The 2sσ level of ON¹⁴⁺ at R = 1.5 bohr

An electron in ℝ³ has H = −½Δ − 8/r_A − 7/r_B in atomic units, with A and B fixed 1.5 apart. In ξ = (r_A+r_B)/1.5 and η = (r_B−r_A)/1.5, 2sσ has axial angular momentum m = 0, one node in ξ and no node in η. We enclose the 2sσ eigenvalue E.

Bounds are rounded outwards (lower ones down, upper ones up). Gaps and percentages come from the printed numbers, unless stated otherwise.

At R = 0 the level is the 2s state of charge 15, at −225/8. At large R, 2sσ becomes A's n = 2 parabolic state with n₁ = 1, n₂ = 0, at −8. The multipole series −8 − 7/R + 21/(8R²) − 21/(32R³) estimates −11.694, without proof.

With E = −(8/9)p², 2r_Ar_B(H−E) splits into
X = −∂(ξ²−1)∂ + p²(ξ²−1) − 22.5ξ on ξ > 1 and Y = −∂(1−η²)∂ + p²(1−η²) − 1.5η on |η| < 1.
Let α be X's second eigenvalue, and β Y's lowest. Both grow with p, and they cancel at the p of 2sσ. So any p and λ with α ≥ λ ≥ −β prove E ≥ −(8/9)p², and the reverse inequalities prove the reverse.

For a lower bound take p = 3.65 and λ = −4.8, and put ν = 22.5/2p = 225/73 and x = 7.3(ξ−1). Expand in Laguerre functions, f = e^(−x/2) Σ cₖLₖ(x). X is the diagonal 14.6(k+1/2) − ν(ν−1) − 22.5, plus D†D with D = x d/dx + x/2 − 152/73. D†D is a sum of squares that link neighbouring k. Dropping the squares that reach k ≥ 3 can only lower X + 4.8. It leaves a diagonal tail ≥ 26.9 and this form, exact in the proof and rounded here:
−16.82c₀² − 2.218c₁² + 12.38c₂² + (2.082c₀ + c₁)² + (1.082c₁ + 2c₂)².
Gaussian elimination, here and below on the exact form, gives the pivots −12.5 (c₀), 0.301 (c₁), 0.807 (c₂). Each negative one counts an eigenvalue under λ, and with one negative pivot, α ≥ −4.8.

On series Σ (2l+1)uₗPₗ(η) of Legendre polynomials, Y − 4.8 has the form Σ [(2l+1)(l²+l−6.3)uₗ² + 1.5(l+1)(uₗ−uₗ₊₁)² + 13.3225(l+1)(l+2)(uₗ−uₗ₊₂)²/(2l+3)]. Dropping the squares that reach l ≥ 6 leaves a tail ≥ 35.7 and this symmetric 6×6 band matrix:
l | diagonal | to l+1 | to l+2 | pivot
0 | 4.082 | −1.5 | −8.882 | 4.08
1 | 7.587 | −3 | −15.99 | 7.04
2 | 37.72 | −4.5 | −22.84 | 12.8
3 | 95.99 | −6 | −29.61 | 32.3
4 | 159.6 | −7.5 | – | 70.9
5 | 297.8 | – | – | 244
With no negative pivot, β ≥ 4.8 and E ≥ −(8/9)(3.65)² ≥ −11.85.

For an upper bound keep every square, but set the coefficients with k ≥ 3 or l ≥ 6 to zero, which can only raise α and β. At p = 3.62, λ = −5 and ν = 1125/362, X + 5 gives
−16.81c₀² − 2.330c₁² + 12.15c₂² + (2.108c₀ + c₁)² + (1.108c₁ + 2c₂)² + (0.1077c₂)²,
with pivots −12.4 (c₀), 0.256 (c₁), −3.01 (c₂), so α < −5. Y − 5 gives Σ [(2l+1)(l²+l−6.5)uₗ² + 1.5(l+1)(uₗ−uₗ₊₁)² + 13.1044(l+1)(l+2)(uₗ−uₗ₊₂)²/(2l+3)], which is about −25 at (u₀, u₁, u₂, u₃, u₄, u₅) = (14, 9, 5, 2, 1, 0). So β < 5 and E < −11.64.

Keeping N Laguerre and L Legendre terms, and tuning p, gives these bounds on E. The spreads are the distances between the two bounds on α, and on β, at the true p.
N | L | α spread | β spread | lower | upper | gap/(−E) | time
0 | 0 | – | – | −18.8 | none | – | 7 ms
3 | 2 | 0.0002 | 7 | −16.4 | −10.7 | 49% | 10 ms
3 | 4 | 0.0002 | 1 | −12.8 | −11.6 | 10% | 10 ms
3 | 6 | 0.0002 | 0.03 | −11.765 | −11.745 | 0.17% | 9 ms
3 | 8 | 0.0002 | 0.0002 | −11.74667 | −11.74646 | 0.0018% | 0.1 s
4 | 10 | 9×10⁻⁷ | 4×10⁻⁷ | −11.74649074 | −11.74648998 | 6.5×10⁻⁶% | 10 ms
The first row, with no squares, solves 6p + 11.25/p − 126.5625/p² = 24. With long cuts but one whole group of squares omitted, the bound is −16.3 without p²(1−η²) (39% too low), −13.0 without D†D (11% too low) and −11.96 without 1.5(1−η) (1.8% too low). The estimate −11.694 was 0.45% too high.

Uncertified, the eigenfunctions of X and Y for 2sσ have ⟨ξ⟩ = 1.436, ⟨ξ²⟩ = 2.191, ⟨η⟩ = 0.836 and ⟨η²⟩ = 0.730. So ⟨1/r_A⟩ = (4/3)(1.436 + 0.836)/(2.191 − 0.730) = 2.07, ⟨1/r_B⟩ = (4/3)(1.436 − 0.836)/(2.191 − 0.730) = 0.548. Their unrounded values give ⟨−½Δ⟩ = 8.68 and, by the virial theorem, dE/dR = 2.0.

Changing the number of ξ nodes from 1, cuts that reach a gap of 0.01% before rounding give:
level | ξ, η nodes | p | N | L | E
1sσ | 0, 0 | 6.4 | 2 | 10 | [−36.674, −36.672]
2sσ | 1, 0 | 3.6 | 3 | 8 | [−11.747, −11.746]
3sσ | 2, 0 | 2.7 | 5 | 7 | [−6.3287, −6.3285]
4sσ | 3, 0 | 2.1 | 6 | 6 | [−4.0604, −4.0603]
5sσ | 4, 0 | 1.8 | 8 | 5 | [−2.8482, −2.8478]
Written as −225/(2(n−δ)²), their midpoints have the quantum defects δ ≈ −0.751, −1.095, −1.216, −1.264 and −1.285.